Inner projections for two anyons with statistics parameter 1/5 in a trap, with dipolar repulsion

Two anyons in a plane gain the phase exp(iπα), α = 1/5, on exchange, and their wavefunction vanishes at contact. They have H = ½(p₁² + p₂² + r₁² + r₂²) + V in oscillator units, with V = 5/r³ at distance r. E is the lowest level with relative angular momentum −2 + α and an unexcited centre of mass.

Bounds are rounded outwards (lower ones down, upper ones up). Gaps come from the printed numbers.

Write the state as f(r) times the free r^(9/5) exp(−r²/4). On f, H = 19/5 + K + V, and means ⟨…⟩ have the weight r^(23/5) exp(−r²/2). Here Krᵏ = k rᵏ − k(k + 18/5) rᵏ⁻², so Kr = −(23/5)/r + r and Kr² = −56/5 + 2r². Its levels are 0, 2, 4, … ⟨Krᵏ⟩ = 0 and ⟨r⟩ = μ = √2 Γ(33/10)/Γ(14/5) ≈ 2.263629 give ⟨r⁻¹⟩ = (5/23)μ, ⟨r²⟩ = 28/5, ⟨r³⟩ = (33/5)μ, ⟨r⁴⟩ = 1064/25, ⟨r⁵⟩ = (1419/25)μ, ⟨r⁶⟩ = 51072/125 and ⟨r⁷⟩ = (75207/125)μ.

Schwarz's inequality gives V ≥ |g⟩⟨g|/⟨g²/V⟩ for any g. Choosing g = (K − ε)f makes this weaker repulsion solvable: it lifts as many of K's levels above ε as the quadratic form G = ⟨fg⟩ + ⟨g²/V⟩ has negative directions. Try f = 1, with Kf = 0 and 1/V = r³/5:
⟨r³f²⟩ = ⟨r³⟩ = (33/5)μ.
So G ≈ 2.9880ε² − ε, negative from 0 to 0.335. Hence E − 19/5 ≥ 0.334.

At ε = 0.609, one level must be lifted:
f = 1 − 14r + 0.87r²
g = 64.4/r − 10.353 − 5.474r + 1.21017r²
⟨fg⟩ ≈ ⟨64.4/r − 911.953 + 195.496r + 68.83906r² − 21.70476r³ + 1.052848r⁴⟩ ≈ −331.692
⟨g²/V⟩ ≈ ⟨829.472r − 266.6933r² − 119.5733r³ + 53.84291r⁴ + 0.9813792r⁵ − 2.649788r⁶ + 0.2929023r⁷⟩ ≈ 331.632.
G ≈ −0.060 < 0, so E − 19/5 ≥ 0.609. Bazley's projection on 1, 2, 4, 8 and 16 of K's eigenfunctions gives 0.334, 0.487, 0.578, 0.6064 and 0.61161.

Building f from the first n of 1, r, r², …, with Rayleigh–Ritz in the same, encloses E − 19/5. Gaps are relative to V's shift of this level, about 0.612.
n | lower | upper | gap | time
2 | 0.585 | 0.618 | 5.4% | 9 ms
3 | 0.6091 | 0.6126 | 0.57% | 10 ms
4 | 0.61185 | 0.61230 | 0.074% | 10 ms
6 | 0.61211 | 0.61225 | 0.023% | 20 ms
8 | 0.612139 | 0.612191 | 0.0085% | 30 ms
12 | 0.6121731 | 0.6121752 | 0.00034% | 70 ms
16 | 0.61217495 | 0.61217507 | 2.0×10⁻⁵% | 0.11 s
24 | 0.6121749819 | 0.6121749888 | 1.1×10⁻⁶% | 0.24 s
So 4.4121749819 ≤ E ≤ 4.4121749888.